Staging in an intercalation compound, with V₃, V₄, V₅, V₆, W and μ

Each gallery of an infinite layered host is empty or full, n = 0 or 1, and full galleries must be at least 3 apart. The energy is the sum over i of w = V₃nᵢ₋₃nᵢ + V₄nᵢ₋₄nᵢ + V₅nᵢ₋₅nᵢ + V₆nᵢ₋₆nᵢ + Wnᵢ₋₆nᵢ₋₃nᵢ − μnᵢ. Bound the least energy per gallery, E₀, over all sequences, for (V₃, V₄, V₅, V₆, W, μ) = (3, 2, 1, −1, 2, 5), (1, 3, 1, 1, 2, 3) and (9, 1, −3, −4, 4, 2).

A sequence is a walk v → v′ on 13 states, the last six symbols, and w(x) is the cost of appending x, with × if that is forbidden. For any function u, u(v′) − u(v) telescopes, so E₀ ≥ min [w + u(v′) − u(v)] over all steps. Any cycle's mean cost is an upper bound, and the best u reaches the minimum mean cycle.

For (3, 2, 1, −1, 2, 5), no step is cheaper than appending 1 to 100000, so E₀ ≥ −1 − 5 = −6. Howard's policy iteration chooses one step p from each state, at first the cheapest. It keeps the best cycle, reroutes the states that miss it, and solves u(v) = w − (cycle mean) + u(v′) along p. The next round takes the steps of least w + u(v′). The table gives each round's p, after rerouting, and its u.

v | w(0) | w(1) | p₁ | u₁ | p₂ | u₂
000000 | 0 | −5 | 1 | −17/3 | 1 | −4
000001 | 0 | × | 0 | −1 | 0 | 0
000010 | 0 | × | 0 | −4/3 | 0 | −1
000100 | 0 | −2 | 1 | −5/3 | 0 | −2
001000 | 0 | −3 | 1 | −11/3 | 0 | −3
001001 | 0 | × | 0 | 0 | 0 | 0
010000 | 0 | −4 | 1 | −14/3 | 0 | −4
010001 | 0 | × | 0 | −1 | 0 | 0
010010 | 0 | × | 0 | −1/3 | 0 | −1
100000 | 0 | −6 | 1 | −20/3 | 1 | −5
100001 | 0 | × | 0 | −1 | 0 | 0
100010 | 0 | × | 0 | −4/3 | 0 | −1
100100 | 0 | −1 | 1 | −2/3 | 0 | −2

Gaps are relative to the full range of the energy per gallery, from the minimum to the maximum mean cycle, 1.
Round 1: repeating (001) gives E₀ ≤ −1/3. The worst step, 100100 → 001000, gives E₀ ≥ −11/3 + 2/3 = −3, a gap of 267%.
Round 2: repeating (000001) gives E₀ ≤ −1. Take u = u₂. Then no excess Δ = w + u(v′) − u(v) + 1 is negative:

v | u | Δ(0) | Δ(1)
000000 | −4 | 1 | 0
000001 | 0 | 0 | ×
000010 | −1 | 0 | ×
000100 | −2 | 0 | 1
001000 | −3 | 0 | 1
001001 | 0 | 0 | ×
010000 | −4 | 0 | 1
010001 | 0 | 0 | ×
010010 | −1 | 0 | ×
100000 | −5 | 2 | 0
100001 | 0 | 0 | ×
100010 | −1 | 0 | ×
100100 | −2 | 0 | 2

Δ vanishes along 000001 → 000010 → 000100 → 001000 → 010000 → 100000 → 000001, which repeats (000001), which is stage 6, so E₀ = (V₆ − μ)/6 = −1. No other cycle ties. A cheapest fault, …(000001) 001000001 (000001)…, pays 1 on 000100 → 001001. Now vary μ alone. As E₀ is concave, certificates at the crossings and limits (not shown) prove the whole table.

a ground state | E₀ | range
(0) | 0 | μ ≤ −1
(000001) | (−1 − μ)/6 | −1 ≤ μ ≤ 7
(000001001) | (2 − 2μ)/9 | 7 ≤ μ ≤ 31/4
(0001001) | (5 − 2μ)/7 | 31/4 ≤ μ ≤ 13
(001) | (4 − μ)/3 | μ ≥ 13

For (1, 3, 1, 1, 2, 3), no step is cheaper than appending 1 to 000000, so E₀ ≥ −3.

v | w(0) | w(1) | p₁ | u₁ | p₂ | u₂
000000 | 0 | −3 | 1 | −2 | 1 | −2
000001 | 0 | × | 0 | 1/2 | 0 | 1/2
000010 | 0 | × | 0 | 0 | 0 | 0
000100 | 0 | −2 | 1 | −1/2 | 1 | −1/2
001000 | 0 | 0 | 0 | −1/2 | 0 | −1/2
001001 | 0 | × | 0 | 1 | 0 | 1
010000 | 0 | −2 | 1 | −1 | 1 | −1
010001 | 0 | × | 0 | 1/2 | 0 | 1/2
010010 | 0 | × | 0 | 1/2 | 0 | 1/2
100000 | 0 | −2 | 1 | −1 | 0 | −3/2
100001 | 0 | × | 0 | 1/2 | 0 | 1/2
100010 | 0 | × | 0 | 0 | 0 | 0
100100 | 0 | 1 | 0 | 0 | 0 | 0

Gaps are relative to the full range, 5/6.
Round 1: repeating (01000010) gives E₀ ≤ −1/2. The worst step, 100000 → 000000, gives E₀ ≥ −2 + 1 = −1, a gap of 60%.
Round 2: repeating (01000010) gives E₀ ≤ −1/2. Take u = u₂. Then no excess Δ = w + u(v′) − u(v) + 1/2 is negative:

v | u | Δ(0) | Δ(1)
000000 | −2 | 1/2 | 0
000001 | 1/2 | 0 | ×
000010 | 0 | 0 | ×
000100 | −1/2 | 1/2 | 0
001000 | −1/2 | 0 | 3/2
001001 | 1 | 0 | ×
010000 | −1 | 0 | 0
010001 | 1/2 | 0 | ×
010010 | 1/2 | 0 | ×
100000 | −3/2 | 0 | 1/2
100001 | 1/2 | 0 | ×
100010 | 0 | 0 | ×
100100 | 0 | 0 | 5/2

Δ vanishes along 001001 → 010010 → 100100 → 001000 → 010000 → 100001 → 000010 → 000100 → 001001, which repeats (00001001), with spacings 5 and 3, so E₀ = (V₃ + V₅ − 2μ)/8 = −1/2. Other cycles, such as (0000001001), have no excess either. In all, 12 steps on 11 states lie on such cycles. The largest eigenvalue of their adjacency matrix is the root 1.0804 of x¹⁰ − x² − 1, whose logarithm, 0.077, is the residual entropy per gallery. Now vary μ alone.

a ground state | E₀ | range
(0) | 0 | μ ≤ 0
(0000001) | −μ/7 | 0 ≤ μ ≤ 7/4
(0000001001) | (1 − 2μ)/10 | 7/4 ≤ μ ≤ 3
(00001001) | (1 − μ)/4 | 3 ≤ μ ≤ 9
(0001001) | (4 − 2μ)/7 | 9 ≤ μ ≤ 16
(001) | (4 − μ)/3 | μ ≥ 16

For (9, 1, −3, −4, 4, 2), no step is cheaper than appending 1 to 100000, so E₀ ≥ −4 − 2 = −6.

v | w(0) | w(1) | p₁ | u₁ | p₂ | u₂
000000 | 0 | −2 | 1 | −5/4 | 1 | −1
000001 | 0 | × | 0 | 1/2 | 0 | 0
000010 | 0 | × | 0 | 1/4 | 0 | −1
000100 | 0 | 7 | 0 | 0 | 0 | −2
001000 | 0 | −1 | 1 | −1/4 | 0 | −3
001001 | 0 | × | 0 | 1/2 | 0 | 0
010000 | 0 | −5 | 1 | −17/4 | 0 | −4
010001 | 0 | × | 0 | 1/2 | 0 | 0
010010 | 0 | × | 0 | 1/4 | 0 | −1
100000 | 0 | −6 | 1 | −21/4 | 1 | −5
100001 | 0 | × | 0 | 1/2 | 0 | 0
100010 | 0 | × | 0 | 1/4 | 0 | −1
100100 | 0 | 7 | 0 | 0 | 0 | −2

Gaps are relative to the full range, 10/3.
Round 1: repeating (0100) gives E₀ ≤ −1/4. The worst step, 001000 → 010000, gives E₀ ≥ −17/4 + 1/4 = −4, a gap of 113%.
Round 2: repeating (000001) gives E₀ ≤ −1. Take u = u₂. Then no excess Δ = w + u(v′) − u(v) + 1 is negative:

v | u | Δ(0) | Δ(1)
000000 | −1 | 1 | 0
000001 | 0 | 0 | ×
000010 | −1 | 0 | ×
000100 | −2 | 0 | 10
001000 | −3 | 0 | 3
001001 | 0 | 0 | ×
010000 | −4 | 0 | 0
010001 | 0 | 0 | ×
010010 | −1 | 0 | ×
100000 | −5 | 5 | 0
100001 | 0 | 0 | ×
100010 | −1 | 0 | ×
100100 | −2 | 0 | 10

Δ vanishes along 100001 → 000010 → 000100 → 001000 → 010000 → 100001, which repeats (00001), which is stage 5, so E₀ = (V₅ − μ)/5 = −1. Other cycles, such as (000001), have no excess either. In all, 8 steps on 7 states lie on such cycles. The largest eigenvalue of their adjacency matrix is the root 1.1347 of x⁶ − x − 1, whose logarithm, 0.126, is the residual entropy per gallery. Now vary μ alone.

a ground state | E₀ | range
(0) | 0 | μ ≤ −4
(000001) | (−4 − μ)/6 | −4 ≤ μ ≤ 2
(00001) | (−3 − μ)/5 | 2 ≤ μ ≤ 17
(0001) | (1 − μ)/4 | 17 ≤ μ ≤ 33
(001) | (9 − μ)/3 | μ ≥ 33